Pairing of 59 active electrons in shells of a spherical metal cluster: quasi-spin bounds

Above five frozen levels, the model keeps six levels (2p, 1g, 2d, 1h, 3s, 2f) at ε = 0, 0.7, 2.3, 2.8, 2.9, 4.9 (in model units), with room for 3, 9, 5, 11, 1, 7 time-reversed pairs. Of the 59 electrons, one in 2d stays unpaired (seniority 1), and its fixed energy 2.3 is left out. With p_j pairs in level j, and S₊ = Σ S_j₊ creating a pair in any state,
H = 1.4 p₂ + 4.6 p₃ + 5.6 p₄ + 5.8 p₅ + 9.8 p₆ − G S₊S₋, G = 0.8.
Bound the lowest energy E in this sector.

Bounds are rounded outwards (lower ones down, upper ones up), and the terms that go into them to the safe side. Gaps come from the printed numbers, unless stated otherwise.

Blocking leaves Ω = 3, 9, 4, 11, 1, 7 places for 29 pairs. The levels are quasi-spins 3/2, 9/2, 2, 11/2, 1/2, 7/2, with S_j₊S_j₋ = p_j(Ω_j − p_j + 1). The Fermi sea p = (3, 9, 4, 11, 1, 1) gives E ≤ 108.2 − 0.8·(3·1 + 9·1 + 4·1 + 11·1 + 1·1 + 1·7) = 80.2. The total quasi-spin is ≤ 35/2, so its Casimir gives S₊S₋ ≤ 29·7 = 203 and E ≥ 108.2 − 0.8·203 = −54.2. The state φ that attains 203 fills each level to 29/35, and has energy (29/35)·167 − 162.4 ≤ −24.0.

Pair vibrations (RPA). Close the lowest five levels, with 28 pairs and energy 98.4. Let b = S_j₋/√Ω_j above and S_j₊/√Ω_j below. Then b†b is at most the number of excitations and [b, b†] ≤ 1, so Bogoliubov's sum of squares for true bosons, if stable, still bounds H from below. Give the bosons the coupling 0.083, and bound the other 0.717 of G by the Casimir. The modes solve
3/z + 9/(z − 1.4) + 4/(z − 4.6) + 11/(z − 5.6) + 1/(z − 5.8) + 7/(9.8 − z) = 1/0.083.
At z = 8.42 the left side is at most 0.357 + 1.283 + 1.048 + 3.901 + 0.382 + 5.073 < 1/0.083, so this chemical potential is stable, and the roots below that are ≤ 0.14, 2.02, 4.79, 5.79 and 7.8. Their shifts from the closed levels give the zero-point energy, and the extra pair counts at the chemical potential, so E ≥ 98.4 + 8.42 − (0.14 − 0) − (2.02 − 1.4) − (4.79 − 4.6) − (5.79 − 5.6) − (7.8 − 5.8) − 0.717·203 ≥ −41.9.

Schur complement. The state φ draws 29 of 35 places without replacement, so its energy variance is (29·6/34)·[1153.16/35 − (167/35)²] ≤ 52.11. Orthogonal to φ the quasi-spin is ≤ 33/2, so S₊S₋ ≤ 28·6 and H ≥ 108.2 − 0.8·168 = −26.2. With φ's energy rounded down, the lower root of (−24.03 − E)(−26.2 − E) = 52.11 gives E ≥ −32.5.

Two-level pieces. Write H as a sum of five pieces, each with one step of the spectrum and a share of G, so that E is at least the sum of their minima. With q pairs above level k, a piece is tridiagonal in q, for two quasi-spins that Perron–Frobenius makes maximal.
k | piece | quasi-spins | q | lowest ≥
1 | 1.4 q − 0.048 S₊S₋ | 3/2, 16 | 26 to 29 | 27.07
2 | 3.2 q − 0.28 S₊S₋ | 6, 23/2 | 17 to 23 | 3.03
3 | 1 q − 0.096 S₊S₋ | 8, 19/2 | 13 to 19 | −4.12
4 | 0.2 q − 0.016 S₊S₋ | 27/2, 4 | 2 to 8 | −2.00
5 | 4 q − 0.36 S₊S₋ | 14, 7/2 | 1 to 7 | −51.07
Piece 1 has diagonal (27.52, 29.832, 32.336, 35.032) and off-diagonal −0.048·(√486, √560, √348). Shifted by −27.07, its pivots are 0.450, 0.274, 0.552, 6.5 > 0.
Piece 2 has diagonal (17.72, 21.2, 25.8, 31.52, 38.36, 46.32, 55.4) and off-diagonal −0.28·(36, √2090, √2400, √2268, √1760, √966). Shifted by −3.03, its pivots are 14.7, 11.3, 8.21, 5.57, 3.40, 2.76, 25 > 0.
Piece 3 has diagonal (2.728, 3.056, 3.768, 4.864, 6.344, 8.208, 10.456) and off-diagonal −0.096·(√1344, √2250, √2688, √2652, √2160, √1254). Shifted by 4.12, its pivots are 6.85, 5.37, 4.02, 2.83, 1.82, 1.41, 6.4 > 0.
Summing all five, E ≥ −27.09.

Barta. No off-diagonal element of H is positive, so E is at least the least local energy Hψ/ψ of any ψ > 0. With the amplitude Π x_j^p_j on each placement of the 29 pairs, Hψ/ψ = Σ 2ε_j p_j − G[29 + (Σ p_j/x_j)(Σ (Ω_j − p_j) x_j)]. For x = 1, 0.9576, 0.8612, 0.8309, 0.8249, 0.7042, the five lowest of the 310 fillings p and the highest are
(3, 9, 0, 9, 1, 7): 137.4 − 0.8·(29 + 34.3828·5.1066) ≥ −26.264
(3, 9, 0, 10, 0, 7): 137.2 − 0.8·(29 + 34.374·5.1006) ≥ −26.263
(3, 9, 1, 8, 1, 7): 136.4 − 0.8·(29 + 34.34041·5.0763) ≥ −26.258
(3, 9, 1, 9, 0, 7): 136.2 − 0.8·(29 + 34.3317·5.0703) ≥ −26.258
(0, 6, 4, 11, 1, 7): 162.8 − 0.8·(29 + 35.3017·5.8728) ≥ −26.256
(0, 9, 4, 11, 1, 4): 137.6 − 0.8·(29 + 34.17431·5.1126) ≥ −25.376
So E ≥ −26.264.

The projected BCS state (S₁₊ + 0.96 S₂₊ + 0.86 S₃₊ + 0.83 S₄₊ + 0.82 S₅₊ + 0.7 S₆₊)²⁹|blocked⟩/29! has a squared norm of about 144, the t²⁹ coefficient of (1 + t)³ (1 + 0.9216 t)⁹ (1 + 0.7396 t)⁴ (1 + 0.6889 t)¹¹ (1 + 0.6724 t) (1 + 0.49 t)⁷. It has ⟨p⟩ ≈ 2.62, 7.77, 3.34, 9.07, 0.821, 5.37 and, from unrounded values, Σ 2ε_j⟨p_j⟩ ≤ 134.4748 and ⟨S₊S₋⟩ ≥ 200.4842, so E ≤ 134.4748 − 0.8·200.4842 ≤ −25.912. Barta's least and greatest local energies Hψ/ψ for a converged ψ > 0 (310 components, 30 ms) give −25.916 ≤ E ≤ −25.915, with ⟨p⟩ ≈ 2.62, 7.77, 3.34, 9.06, 0.822, 5.39. That upper bound is a gain of 106.115 on the sea, of which this projected state misses 0.0028%.

The column G = 0.8 gives the gap from each lower bound above to −25.915, as a share of that gain. The other two use their own gains, and retuned, unrounded bounds.
method | G = 0.2 | G = 0.8 | G = 3.2 | time
Casimir | 203% | 27% | 5.8% | <1 ms
bosons | 68% | 15% | 3.4% | 0.2 s
Schur | 159% | 6.2% | 0.032% | <1 ms
two-level pieces | 25% | 1.1% | 0.059% | 0.1 s
Barta | 14% | 0.33% | 0.016% | 50 ms